Ground state of 21 particles with the Coulomb repulsion 1/r in a hard-walled disc

21 identical classical particles are confined to the disc ρ ≤ 1 in 2 dimensions. Each of the 210 pairs adds v = 1/r, with r the straight-line distance. Enclose the lowest energy E₀ over all configurations.

Bounds, including the cost of any other n, are rounded outwards (lower ones down, upper ones up). Gaps come from the printed bounds.

The tangent in r² at r = 1.45 gives v ≥ 1.0344 − 0.16401r² (rounded outwards). All points lie in a ball of squared radius 1, so Σ_pairs r² ≤ 441, and E₀ ≥ 144.8. A regular 21-gon at ρ = 1 has the distances 0.298, 0.59, 0.868, 1.127, 1.36, 1.564, 1.732, 1.862, 1.95, 1.994. Unrounded, they give v = 3.3548, 1.6963, 1.1524, 0.88759, 0.73511, 0.63952, 0.57735, 0.53713, 0.51286, 0.50140, so E₀ ≤ 222.49.

The best of 600 numerical descents (3 mirror lines), with its particles grouped by ρ, and with distances and energies from the unrounded positions:
particles | ρ | azimuths φ (°) | nearest r | Σv within
3 | 0.379 | 90 210 330 | 0.631 | 4.5713
18 | 1 | 0 20 40 60 80 100 120 140 160 180 200 220 240 260 280 300 320 340 | 0.34 to 0.35 | 155.5085
Pairs between rows add 56.0993. The total, verified and rounded up, gives E₀ ≤ 216.180.

Let K(x, x′) = Σ_m K_m(ρ, ρ′) cos m(φ − φ′). If each K_m is a positive semidefinite form in a few functions of ρ, then Σ_ij K, with i = j included, is a sum of squares. Subtracting it and sharing the one-body terms among the pairs gives E₀ ≥ 210 min [v − 2K(x, x′) + W(x) + W(x′)] with W = −K(x, x)/20. With functions adapted to the trial configuration above, a semidefinite program picks K at sampled positions, and the minimum is then bounded rigorously on small cells that cover all positions. Its dual, the relaxed optimum, is a pair distribution that no configuration need have. The table gives its (uncertified) particle count and mean ρ in zones cut midway between the rows above. Gaps are relative to 21a|v′(a)| = 60.9, with a = 0.345 the median nearest distance.
functions for m = 0, 1, … | relaxed optimum | lower bound | gap | seconds
3 2 1 1 1 | 0.02 at 0.31, 20.98 at 1 | 191.8 | 40% | 5.3
4 3 2 2 1 1 1 | 1.01 at 0.01, 19.99 at 1 | 204.4 | 19% | 6.1
6 4 4 3 3 2 2 1 1 1 1 | 2.36 at 0.33, 18.64 at 1 | 214.12 | 3.4% | 8.7
7 6 5 5 4 4 4 3 3 2 2 2 1 1 1 1 1 | 3.12 at 0.39, 17.88 at 1 | 216.141 | 0.064% | 12
10 8 8 7 7 6 6 5 5 5 4 4 3 3 2 2 2 2 1 1 1 1 1 | 3.11 at 0.39, 17.89 at 1 | 216.143 | 0.061% | 12

A harmonic costs nothing on a thin ring where its own sum vanishes. On the trial's largest row, the unrounded angles give Σ_ij cos m(φ − φ′) = 0, 0, 0.01, 0, 0, 8×10⁻⁵, 0, 0, 5×10⁻⁶, 0, 0, 0.0007, 0, 0 for m = 1 to 14. Most of the best kernel's gap of 0.037 is lost in passing from sampled positions to whole cells.

The number n of particles with ρ < 0.6875 is 3 in the trial and 3.11 in the best kernel's relaxed optimum. Once n is fixed, pairs with two, one or no particles there can have separate minima. For n = 3 a new kernel gives 3 × 0.958093 + 54 × 1.023699 + 153 × 1.032693 ≥ 216.156. One more kernel is made for n = 0 to 2 together and one for n = 4 to 21 together (25 s in all), and each n takes the best bound from any kernel, the earlier ones included:
n | E, at least
0 | 218.283
1 | 217.898
2 | 216.866
3 | 216.156
4 | 216.448
5 | 217.128
6 to 21 | 217.840
Every ground state thus has n = 3, and any other n costs at least 0.26 more. In all, 216.156 ≤ E₀ ≤ 216.180, a gap of 0.039% against the tangent's 117%.